Extinction rate of a population with splitting, pair annihilation and triplet annihilation

Each site of an infinite chain is empty (0) or holds a particle (1). Strings of adjacent sites change as follows:
1 → 0 at rate 1
010 → 101 at rate 0.5
11 → 00 at rate 1.5
111 → 000 at rate 0.75
Bound the gap α above the empty state: the supremum of the rates at which the mean particle number decays exponentially from every finite start.

Bounds are rounded outwards (lower ones down, upper ones up). Percentages come from the printed bounds.

Let [w] count the occurrences of a pattern w, with * for any site, and let a prime denote the expected rate of change. Empty sites can be eliminated, as in [10] = [1] − [11]. Then
[1]′ = −0.5[1] − 4[11] − 1.75[111]
[11]′ = −3.5[11] + [1*1] − 5.5[111] − 0.5[1*11] − 0.5[11*1] − 0.5[1111]
[1*1]′ = 0.5[1] − [11] − 3[1*1] − 2.25[111] + [1**1] − 1.5[1*11] − 1.5[11*1] − 2.5[1111] − 0.5[1**11] − 0.25[1*111] − 0.5[11**1] − 0.25[111*1]
[111]′ = −6.75[111] + 0.5[1*11] + 0.5[11*1] − 5.5[1111] − [11*11] − 0.5[11111]

Lower bounds. These equations need not close. It is enough to find a combination F, at least a multiple of the particle number, with F′ ≤ −γF in every finite configuration; then α ≥ γ.
- F = [1] has F′ = −0.5[1] − 4[11] − 1.75[111]. On the configurations 1, 11, 101, 111, 1001, 1011, 1101, 1111, −F′/F is 0.50, 2.50, 0.50, 3.75, 0.50, 1.83, 1.83, 4.38. In general −F′ − 0.5F = 4[11] + 1.75[111] ≥ 0, so α ≥ 0.5.
- F = 10[1] − 8[11] − 3[1*1] + 4[111] = 3[1] + 3[01] + 3[001] + [010] has F′ = −6.5[1] − 9[11] + [1*1] + 6.25[111] − 3[1**1] + 10.5[1*11] + 10.5[11*1] − 10.5[1111] + 1.5[1**11] + 0.75[1*111] + 1.5[11**1] − 4[11*11] + 0.75[111*1] − 2[11111]. On the configurations 1, 11, 101, 111, 1001, 1011, 1101, 1111, −F′/F is 0.65, 1.83, 0.71, 2.02, 0.80, 1.05, 1.05, 1.72. In general −F′ − 0.65F = 0.3[11] + 0.8[011] + 5.05[0011] + 1.5[1001] + 6.55[1100] + 1.5[00011] + 2.25[00111] + 1.5[01001] + 0.95[01010] + 1.5[01110] + 0.05[11011] + 2.25[11100] ≥ 0, so α ≥ 0.65.

Upper bounds. Ending the process once its particles span more than 3 sites only speeds the decay. The shapes 1, 11, 101, 111 then have the generator G = [[−1.5,0,0.5,0], [2,−3.5,0,0], [2,0,−3,0], [3,2,1,−6.75]]. The vector f = (20, 16, 20, 19) has −Gf = (20, 16, 20, 16.25) ≤ 1.00f, so α ≤ 1.00. Widths 2, 4, 6, 9, 12 with f optimized give 1.50, 0.800, 0.740, 0.7288, 0.72778 (the last in 3 s).

An F with F′ ≥ −γF likewise gives α ≤ γ. Linear programs over the patterns up to each length, verified in integers, give:
length | α ≥ | α ≤ | seconds
1 | 0.500 | 6.25 | 0.2
2 | 0.500 | 1.51 | 0.2
3 | 0.664 | 1.11 | 0.2
4 | 0.684 | 0.864 | 0.2
5 | 0.7239 | 0.777 | 0.3
6 | 0.72689 | 0.748 | 0.7
8 | 0.72764 | 0.7312 | 47

So 0.72764 ≤ α ≤ 0.72778, a width of 0.019% of the upper bound. Counts of single sites reach 69% of the upper bound.